Moment hierarchy for the spin-1/2 Heisenberg model on the triangle-decorated fluorite net, J = (0.5, 1, 0.3)

Spins 1/2 sit on the infinite fluorite net with an extra site joined to both ends of every bond. Its 3D cell has eleven sites (A, B1, B2, C1 to C8), and B1(1,0,0) is B1 shifted by (1,0,0) cells. Each cell's 24 bonds form three symmetry classes:
class 1, J₁ = 0.5: A–B1, A–B1(1,0,0), A–B1(0,1,0), A–B1(0,0,−1), A–B2, A–B2(−1,0,0), A–B2(0,−1,0), A–B2(0,0,1) (original bonds, making a connected net)
class 2, J₂ = 1: A–C1, A–C2, A–C3(0,0,−1), A–C4, A–C5, A–C6, A–C7, A–C8 (making eight-arm stars)
class 3, J₃ = 0.3: B1–C2(−1,0,0), B1–C3, B1–C5(0,−1,0), B1–C8, B2–C1(1,0,0), B2–C4(0,1,0), B2–C6, B2–C7(0,0,−1) (making four-arm stars)
H = Σ J Sᵢ·Sⱼ counts each bond once, with ħ = 1. Bound the ground-state energy per site, e.

Bounds and proved ranges are rounded outwards (lower ends down, upper ends up). Gaps and percentages come from the printed numbers.

Let c₁, c₂, c₃ be the means of ⟨S·S⟩ over each class. Then e = (4/11)c₁ + (8/11)c₂ + (12/55)c₃. Adding angular momenta shows 8c₂ ≥ −5/2 on an eight-arm star, 8c₁ + 8c₂ ≥ −9/2 on a 16-arm star and c₁ + c₂ + c₃ ≥ −3/4 on a triangle (A, B1, C8). Multiplying by 1/22, 1/55 and 12/55 and summing gives e ≥ −0.3591.

Any state bounds e from above. These repeat a unit along the given cell vectors, perhaps with commuting or disjoint gates on top, so that interval arithmetic can evaluate them on the infinite lattice.
optimized unit | repeated by | e ≤
eleven unentangled spins | (1,0,0) (0,1,0) (0,0,1) | −0.2181
eleven spins with 24 commuting gates exp(−iθSᶻSᶻ), one a bond, in local axes | (1,0,0) (0,1,0) (0,0,1) | −0.2560
one 11-site cluster | (1,0,0) (0,1,0) (0,0,1) | −0.2516
one 12-site and one 10-site cluster joined by three 4-site gates | (1,0,0) (1,−1,1) (0,1,1) | −0.2550

The matrix ⟨P†Q⟩ over any list of operators is positive semidefinite in every state. A ground state averaged over symmetries keeps its energy, so entries can be equated under translations and 48 point operations, and many vanish or coincide by spin symmetries and time reversal. Optimizing over the remaining entries, or moments, is a semidefinite program, whose dual certificate is verified in interval arithmetic. Lists are centred on A, B1 and C1, with 1 included, and reach is the sum of an operator's sites' distances from the centre, in bonds. For example, with A, B1, C1 as sites 0 to 2, the matrix's real part, summed over components, includes
P \ Q | S₀ | S₁ | S₂ | iS₀×S₁ | iS₀×S₂
S₀ | 3/4 | c₁ | c₂ | −c₁ | −c₂
S₁ | c₁ | 3/4 | ⟨S₁·S₂⟩ | c₁ | 0
S₂ | c₂ | ⟨S₁·S₂⟩ | 3/4 | 0 | c₂
iS₀×S₁ | −c₁ | c₁ | 0 | 3/8 − (1/2)c₁ | (1/2)⟨S₁·S₂⟩
iS₀×S₂ | −c₂ | 0 | c₂ | (1/2)⟨S₁·S₂⟩ | 3/8 − (1/2)c₂

rung | operators added (how many at each centre) | moments | e ≥ | relative gap to −0.2560 | uncertified c₁, c₂, c₃ | seconds
1 | Sᵢ to reach 1 (17+9+3) | 15 | −0.6546 | 156% | −0.75, −0.75, 0.75 | <0.1
2 | Sᵢ to reach 2 (53+59+23) | 64 | −0.6546 | 156% | −0.75, −0.75, 0.75 | <0.1
3 | Sᵢ·Sⱼ on bonds to reach 4 (96+96+36) | 217 | −0.3789 | 48% | −0.04, −0.41, −0.29 | 0.3
4 | Sᵢ×Sⱼ on bonds to reach 2 (24+12+3) | 241 | −0.3071 | 20% | −0.14, −0.31, −0.14 | 0.3
5 | rank-2 SᵢSⱼ on bonds to reach 2 (24+12+3) | 241 | −0.3071 | 20% | −0.14, −0.31, −0.14 | 0.3
6 | products of spins two steps apart to reach 2 (444+222+60) | 1325 | −0.2741 | 7.1% | −0.11, −0.27, −0.18 | 4
7 | Sᵢ to reach 3 (173+143+86); Sᵢ×Sⱼ on bonds to reach 4 (96+96+36); rank-2 SᵢSⱼ on bonds to reach 4 (96+96+36); products of spins two steps apart to reach 3 (660+426+120) | 4302 | −0.2715 | 6.1% | −0.10, −0.27, −0.17 | 45
Rank 2 is the symmetric traceless part of the tensor product, and pairs two steps apart get all three products. The levels of an eight-arm star require 8c₂ ≥ −2.5, but rungs 1, 2 and 3 have −6.00, −6.00 and −3.28. Rung 4 has −2.48.

Starting from rung 6's −0.2741, each group of operators is either dropped or extended by one shell, and the extensions' gains were used to choose rung 7:
operators | e ≥ if dropped | next reach (how many) | moments | e ≥ if extended
Sᵢ | −0.2765 | 3 (173+143+86) | 1445 | −0.2719
Sᵢ·Sⱼ on bonds | −0.2758 | 5 (240+216+114) | 2214 | −0.2741
Sᵢ×Sⱼ on bonds | −0.2764 | 3 (72+68+23) | 1918 | −0.2731
rank-2 SᵢSⱼ on bonds | −0.2741 | 3 (72+68+23) | 1918 | −0.2741
products of spins two steps apart | −0.3071 | 3 (660+426+120) | 2882 | −0.2718
Dropping products of spins two steps apart costs most, 0.033 or 182% of that rung's gap. Adding Sᵢ·Sⱼ on bonds gained 0.2757 at first, but only 0.0017 of that is lost by dropping them now.

Rung 7 raises the −0.3591 worked out above to −0.2715, with a separate certificate that isn't printed. So −0.2715 ≤ e ≤ −0.2560, which is 0.0379 to 0.0534 below the unentangled state's −0.2181. Minimizing and maximizing a mean under rung 6 and e ≤ −0.2560 bounds it too.
symmetry-averaged mean | rung 7, uncertified | best trial state | proved range
c₁ | −0.100 | −0.251 | −0.270 to 0.096
c₂ | −0.272 | −0.301 | −0.308 to −0.203
c₃ | −0.170 | 0.247 | ≥ −0.367
S·S on A–C3 (2 steps) | −0.059 | not run | −0.245 to 0.144
S·S on A–A(1,0,0) (2 steps) | 0.095 | not run | ≥ −0.143
S·S on A–B1(1,1,0) (3 steps) | −0.042 | not run | ≥ −0.328
S·S on A–C1(0,1,0) (3 steps) | −0.107 | not run | not run

At other values of J₃, rung 6 and a state with commuting gates, its repeating unit and angles chosen afresh for each row, give these bounds, beside the rung's uncertified means:
J₃ | e ≥ | e ≤ | relative gap | c₁ | c₂ | c₃ | S·S on A–C3
−0.3 | −0.3646 | −0.3638 | 0.22% | −0.25 | −0.30 | 0.25 | −0.22
−0.1 | −0.3285 | −0.3278 | 0.21% | −0.25 | −0.30 | 0.25 | −0.22
0.1 | −0.2925 | −0.2919 | 0.21% | −0.25 | −0.30 | 0.25 | −0.22
0.5 | −0.3145 | −0.2887 | 8.9% | 0.01 | −0.27 | −0.32 | −0.06
0.7 | −0.3643 | −0.3407 | 6.9% | 0.06 | −0.28 | −0.35 | −0.12
1.1 | −0.4692 | −0.4452 | 5.4% | 0.09 | −0.29 | −0.36 | −0.13